One electron on the bare nuclei of C₅H₆O₂ (SMILES COc1ccco1)

The 13 nuclei of C₅H₆O₂ are fixed by this idealized Z-matrix, in bohr and degrees:
C1
O2 C1 2.7
C3 O2 2.5 C1 116
C4 C3 2.6 O2 132 C1 180
C5 C4 2.7 C3 106 O2 180
C6 C5 2.6 C4 106 C3 0
O7 C6 2.55 C5 111 C4 0
H8 C1 2.05 O2 108 C3 180
H9 C1 2.05 O2 111 C3 −60
H10 C1 2.05 O2 111 C3 60
H11 C4 2.05 C3 126 O2 0
H12 C5 2.05 C4 128 C3 180
H13 C6 2.05 C5 134 C4 180
One nonrelativistic electron in ℝ³ has H = −½Δ − Σ Zᵢ/rᵢ in atomic units. We enclose the deepest levels of this ion, C₅H₆O₂⁵¹⁺.

Bounds are rounded outwards (lower ones down, upper ones up). Percentages come from the printed numbers.

Near a nucleus Z, the other 12 attract by Φ + U₁ + U₂ + …, where the multipole Uₗ has the angular mean square (Mₗrˡ)²/(2l+1), so M₁ is the field. Its 1s level should be near e = −Z²/2 − Φ. Distances are shown rounded, but all sums use them unrounded.
C1: Φ = 8/2.7 + 6/4.41 + 6/6.96 + 6/8.47 + 6/7.42 + 8/4.90 + 3×1/2.05 + 1/8.09 + 1/10.5 + 1/8.67 ≈ 10.133, so e ≈ −28.133. The fields, 1.1 from O2, 0.33 from O7, 0.31 from C3, 0.24 from H8 and 8 more, combine to M₁ = 1.67; M₂ = 0.373 and M₃ = 0.244.
O2: Φ = 6/2.7 + 6/2.5 + 6/4.66 + 6/6.71 + 6/6.47 + 8/4.37 + 1/3.86 + 2×1/3.93 + 1/5.48 + 1/8.67 + 1/8.19 ≈ 10.751, so e ≈ −42.751. The fields, 0.96 from C3, 0.82 from C1, 0.42 from O7, 0.28 from C4 and 8 more, combine to M₁ = 1.76; M₂ = 0.566 and M₃ = 0.243.
C3: Φ = 6/4.41 + 8/2.5 + 6/2.6 + 6/4.23 + 6/4.13 + 8/2.60 + 1/6.10 + 2×1/4.99 + 1/4.15 + 1/6.23 + 1/6.02 ≈ 13.948, so e ≈ −31.948. The fields, 1.3 from O2, 1.2 from O7, 0.89 from C4, 0.35 from C6 and 8 more, combine to M₁ = 0.716; M₂ = 0.853 and M₃ = 0.372.
C4: Φ = 6/6.96 + 8/4.66 + 6/2.6 + 6/2.7 + 6/4.23 + 8/4.26 + 1/8.49 + 2×1/7.50 + 1/2.05 + 1/4.28 + 1/6.27 ≈ 11.669, so e ≈ −29.669. The fields, 0.89 from C3, 0.82 from C5, 0.44 from O7, 0.37 from O2 and 8 more, combine to M₁ = 1.82; M₂ = 0.538 and M₃ = 0.234.
C5: Φ = 6/8.47 + 8/6.71 + 6/4.23 + 6/2.7 + 6/2.6 + 8/4.24 + 1/10.3 + 2×1/8.62 + 1/4.28 + 1/2.05 + 1/4.29 ≈ 11.017, so e ≈ −29.017. The fields, 0.89 from C6, 0.82 from C4, 0.44 from O7, 0.33 from C3 and 8 more, combine to M₁ = 1.85; M₂ = 0.514 and M₃ = 0.223.
C6: Φ = 6/7.42 + 8/6.47 + 6/4.13 + 6/4.23 + 6/2.6 + 8/2.55 + 1/9.43 + 2×1/7.26 + 1/6.23 + 1/4.15 + 1/2.05 ≈ 11.629, so e ≈ −29.629. The fields, 1.2 from O7, 0.89 from C5, 0.35 from C3, 0.33 from C4 and 8 more, combine to M₁ = 1.98; M₂ = 0.599 and M₃ = 0.295.
O7: Φ = 6/4.90 + 8/4.37 + 6/2.60 + 6/4.26 + 6/4.24 + 6/2.55 + 1/6.93 + 2×1/4.82 + 1/6.24 + 1/6.21 + 1/3.89 ≈ 11.679, so e ≈ −43.679. The fields, 0.92 from C6, 0.89 from C3, 0.42 from O2, 0.33 from C5 and 8 more, combine to M₁ = 1.75; M₂ = 0.559 and M₃ = 0.220.

Cutting space into disjoint balls and their exterior, with Neumann conditions, lowers every level. For a nucleus alone in a ball of radius d, the slopes of hydrogen's regular s and p solutions at Zd give floors, in units of Z²: O (d = 0.7) has its first two levels above −0.503×64 and −0.181×64; C (d = 0.8) has its first two levels above −0.509×36 and −0.193×36; H (d = 0.6) has no level under −2.557. In C3's ball the others attract by at most Σ Z/(distance − 0.8) ≈ 6/3.61 + 8/1.7 + 6/1.8 + 6/3.43 + 6/3.33 + 8/1.80 + 1/5.30 + 2×1/4.19 + 1/3.35 + 1/5.43 + 1/5.22, which rounds up to 19.1. The exterior's potential is harmonic, so it is lowest on some ball's surface. For each ball, here are that attraction, the floors under its first two levels, and the floor under the potential on its surface.
ball | others | first | second | surface
C1 | 13.3 | −31.7 | −20.3 | −20.8
O2 | 13.5 | −45.7 | −25.1 | −25.0
C3 | 19.1 | −37.5 | −26.1 | −26.6
C4 | 15.3 | −33.7 | −22.3 | −22.8
C5 | 14.5 | −32.9 | −21.5 | −22.0
C6 | 15.5 | −33.9 | −22.5 | −23.0
O7 | 14.8 | −47.0 | −26.4 | −26.3
H9 (the worst H) | 13.5 | −16.1 | – | −15.2
So at most 7 levels lie under ρ = −26.6, set by C3's surface, and the ground energy is at least −47, against −1352 for the united atom.

With that count, Temple's lower bound lies about σ²/(−26.6 − e) under the energy of a trial function with variance σ². A plain 1s has σ² ≈ M₁²/Z² + 9M₂²/2Z⁴ + 45M₃²/Z⁶. The factor 1 + Σ Uₗ(1/(lZ²) + r/((l+1)Z)), over l ≤ L, cancels those multipoles and gains about 9M₁²/4Z⁴ + 15M₂²/2Z⁶ + 525M₃²/8Z⁸.
C1: σ² ≈ 1.67²/36 + 0.373²/288 + 0.244²/1037 ≈ 0.078, and with every remainder bounded it is at most 0.079, costing 0.079/1.53 = 0.052. Polarizing gains 0.0048 + 2.2×10⁻⁵ + 2.3×10⁻⁶, and leaves σ² ≤ 0.0012, 0.00032, 0.00024 for L = 1, 2, 3.
O2: σ² ≈ 1.76²/64 + 0.566²/910 + 0.243²/5825 ≈ 0.049, and with every remainder bounded it is at most 0.049, costing 0.049/16.2 = 0.0030. Polarizing gains 0.0017 + 9.2×10⁻⁶ + 2.3×10⁻⁷, and leaves σ² ≤ 0.00043, 3.6×10⁻⁵, 2.3×10⁻⁵ for L = 1, 2, 3.
C3: σ² ≈ 0.716²/36 + 0.853²/288 + 0.372²/1037 ≈ 0.017, and with every remainder bounded it is at most 0.018, costing 0.018/5.35 = 0.0034. Polarizing gains 0.00089 + 0.00012 + 5.4×10⁻⁶, and leaves σ² ≤ 0.0029, 0.00019, 3.4×10⁻⁵ for L = 1, 2, 3.
C4: σ² ≈ 1.82²/36 + 0.538²/288 + 0.234²/1037 ≈ 0.093, and with every remainder bounded it is at most 0.094, costing 0.094/3.07 = 0.031. Polarizing gains 0.0058 + 4.7×10⁻⁵ + 2.1×10⁻⁶, and leaves σ² ≤ 0.0018, 0.00036, 0.00029 for L = 1, 2, 3.
C5: σ² ≈ 1.85²/36 + 0.514²/288 + 0.223²/1037 ≈ 0.096, and with every remainder bounded it is at most 0.097, costing 0.097/2.42 = 0.040. Polarizing gains 0.0059 + 4.2×10⁻⁵ + 1.9×10⁻⁶, and leaves σ² ≤ 0.0017, 0.00036, 0.00030 for L = 1, 2, 3.
C6: σ² ≈ 1.98²/36 + 0.599²/288 + 0.295²/1037 ≈ 0.11, and with every remainder bounded it is at most 0.12, costing 0.12/3.03 = 0.040. Polarizing gains 0.0068 + 5.8×10⁻⁵ + 3.4×10⁻⁶, and leaves σ² ≤ 0.0023, 0.00053, 0.00041 for L = 1, 2, 3.
O7: σ² ≈ 1.75²/64 + 0.559²/910 + 0.220²/5825 ≈ 0.048, and with every remainder bounded it is at most 0.049, costing 0.049/17.1 = 0.0029. Polarizing gains 0.0017 + 8.9×10⁻⁶ + 1.9×10⁻⁷, and leaves σ² ≤ 0.00040, 3.3×10⁻⁵, 2.2×10⁻⁵ for L = 1, 2, 3.

Lehmann's method treats the 7 functions together: if (H−λ)(H−ρ) is negative on the span of m of them, m levels lie between λ and ρ. Terms between sites are bounded by Cauchy–Schwarz. This and Ritz's upper bounds take 1.0 s of interval arithmetic. The table has each level's enclosure without polarization, its widths before rounding as L grows, and the best enclosure.
level | near | L=0 | widths at L=1, 2, 3 | best | width/Φ
1 | O7 | [−43.6816, −43.6787] | 2×10⁻⁵, 2×10⁻⁶, 1×10⁻⁶ | [−43.680427, −43.680425] | 2×10⁻⁵%
2 | O2 | [−42.7542, −42.7511] | 3×10⁻⁵, 2×10⁻⁶, 1×10⁻⁶ | [−42.752825, −42.752823] | 2×10⁻⁵%
3 | C3 | [−31.9509, −31.9476] | 0.0005, 4×10⁻⁵, 7×10⁻⁶ | [−31.948628, −31.948620] | 6×10⁻⁵%
4 | C4 | [−29.700, −29.668] | 0.0006, 0.0001, 8×10⁻⁵ | [−29.67451, −29.67441] | 0.0009%
5 | C6 | [−29.666, −29.628] | 0.0007, 0.0002, 0.0001 | [−29.6357, −29.6355] | 0.002%
6 | C5 | [−29.058, −29.017] | 0.0007, 0.0001, 0.0001 | [−29.0234, −29.0232] | 0.002%
7 | C1 | [−28.185, −28.133] | 0.0008, 0.0002, 0.0001 | [−28.1384, −28.1382] | 0.002%

The O levels spread over at least 0.927, from O7 up to O2. The C levels spread over at least 3.81, from C3 up to C1. To more digits C6's e is in [−29.6286331, −29.6286330], so level 5 lies between 0.00686 and 0.00707 below it. The balls' −47 was 7.6% too low.